Densest packings on the rhombohedral lattice of chains that avoid given separations

The infinite rhombohedral lattice of chains consists of the integer points (x, y, z) with x − y ≡ z mod 3, with metric R² = 10x² + 10xy + 10y² + z². Each site has an occupation n = 0 or 1. Pairs fall into symmetry classes, and no two particles may form a pair of an excluded class.

class | R² | example | pairs per site
1 | 9 | (0,0,0) to (0,0,3) | 1
2 | 11 | (0,0,0) to (1,0,1) | 3
3 | 14 | (0,0,0) to (0,1,2) | 3
4 | 26 | (0,0,0) to (1,0,4) | 3
5 | 30 | (0,0,0) to (1,1,0) | 3
6 | 35 | (0,0,0) to (0,1,5) | 3
7 | 36 | (0,0,0) to (0,0,6) | 1
8 | 39 | (0,0,0) to (1,1,3) | 6

Bound the greatest density θ of this hard-core gas, over all configurations, when the excluded classes are {1, 2, 3, 4, 5}, {1, 2, 3, 4, 5, 6}, {1, 2, 3, 4, 5, 6, 7} or {1, 2, 3, 4, 5, 6, 7, 8}.

An inequality that holds in every state of a small cluster can be averaged over all the cluster's symmetry images. That makes it a linear constraint on θ = ⟨n⟩ and on each class's P = ⟨nᵢnⱼ⟩ in any configuration, periodic or not. Below, a, b, c, … are the values on a cluster's sites, in order, and brackets give the classes of their pairs.

Excluding {1, 2, 3, 4, 5}.
On the pair a (0,0,0), b (0,0,3) [excluded], ⟨(1−a)(1−b)⟩ = 1 − 2θ ≥ 0. Hence θ ≤ 1/2.
On the triangle a (0,0,0), b (1,0,1), c (0,0,3) [all pairs excluded], only one particle fits, so 1 − 3θ ≥ 0. Hence θ ≤ 1/3.
On a (1,0,−2), b (1,−1,−1), c (2,0,−1), d (0,1,−1), e (2,−1,0), f (0,0,0), g (1,1,0), k (1,0,1), l (2,0,2), m (0,1,2), o (0,0,3), p (1,1,3), r (1,0,4), add these lines, whose means follow the arrows:
  −(a + c + d + f + g + k + m + p) → −8θ
  ap − br → 0, in a further class 6, with R² = 35
  cm + fp − (bl + eo) → 0, in a further class 8, with R² = 39
  cf − lo → 0, in a further class 9, with R² = 41
Over 36 allowed states the least sum is −1, so 1 − 8θ ≥ 0. Hence θ ≤ 1/8.
With particles only at (0,0,0), with periods (0,0,6), (2,0,2), (0,2,−2) (8-site cell, space group R-3m), θ = 1/8 is attained.

Excluding {1, 2, 3, 4, 5, 6}. The bound θ ≤ 1/8 still holds.
With the same packing, θ = 1/8 is attained.

Excluding {1, 2, 3, 4, 5, 6, 7}.
On the tetrahedron a (0,0,−3), b (2,−1,0), c (1,1,0), d (1,0,4) [bc, bd, cd excluded; ab, ac in class 8; ad in a further class 12, with R² = 59], the integer N = b+c+d−a has ⟨N⟩ = 2θ and ⟨N²⟩ = 4θ − 4P₈ − 2P₁₂, so N(N−1) ≥ 0 gives θ − 2P₈ − P₁₂ ≥ 0. On a (1,0,−2), b (0,1,−1), c (0,0,0), d (1,1,0), e (1,0,1), f (0,1,2), g (0,0,3), k (1,1,3), l (1,0,4), m (0,1,5) [ab, ac, ad, ae, af, ag, ak, al, bc, bd, be, bf, bg, bk, bl, bm, cd, ce, cf, cg, cl, cm, de, df, dk, dl, dm, ef, eg, ek, el, em, fg, fk, fl, fm, gk, gl, gm, kl, km, lm excluded; ck, dg in 8; am in 12], N = a+b+c+d+e+f+g+k+l+m has ⟨N⟩ = 10θ and ⟨N²⟩ = 10θ + 4P₈ + 2P₁₂, so (N−1)(N−2) ≥ 0 gives 1 − 10θ + 2P₈ + P₁₂ ≥ 0. Adding these two cancels P₈ and P₁₂ and leaves 1 − 9θ ≥ 0. Hence θ ≤ 1/9.
With particles only where 3x − z ≡ 0 mod 9 (9-site cell, space group R-3), θ = 1/9 is attained.

Excluding {1, 2, 3, 4, 5, 6, 7, 8}.
On a (1,0,−2), b (−1,1,−2), c (0,2,−2), d (0,1,−1), e (0,0,0), f (1,1,0), g (−1,2,0), k (1,0,1), l (−1,1,1), m (0,2,1), o (0,1,2), p (0,0,3), r (1,1,3), s (−1,2,3), t (1,0,4), u (−1,1,4), v (0,2,4), w (0,1,5), add:
  −(a + b + c + e + f + g + k + l + m + p + r + s + t + u + v + w) − 2(d + o) → −20θ
Over 46 allowed states the least sum is −2, so 1 − 10θ ≥ 0. Hence θ ≤ 1/10.
With particles only where 2x − y + 4z ≡ 0 mod 10 (10-site cell, space group P-1), θ = 1/10 is attained.

excluded classes | sites in the largest cluster that the bound uses | upper bound | packing's density | gap relative to that density
{1, 2, 3, 4, 5} | 13 | 1/8 | 1/8 | 0
{1, 2, 3, 4, 5, 6} | 13 | 1/8 | 1/8 | 0
{1, 2, 3, 4, 5, 6, 7} | 10 | 1/9 | 1/9 | 0
{1, 2, 3, 4, 5, 6, 7, 8} | 18 | 1/10 | 1/10 | 0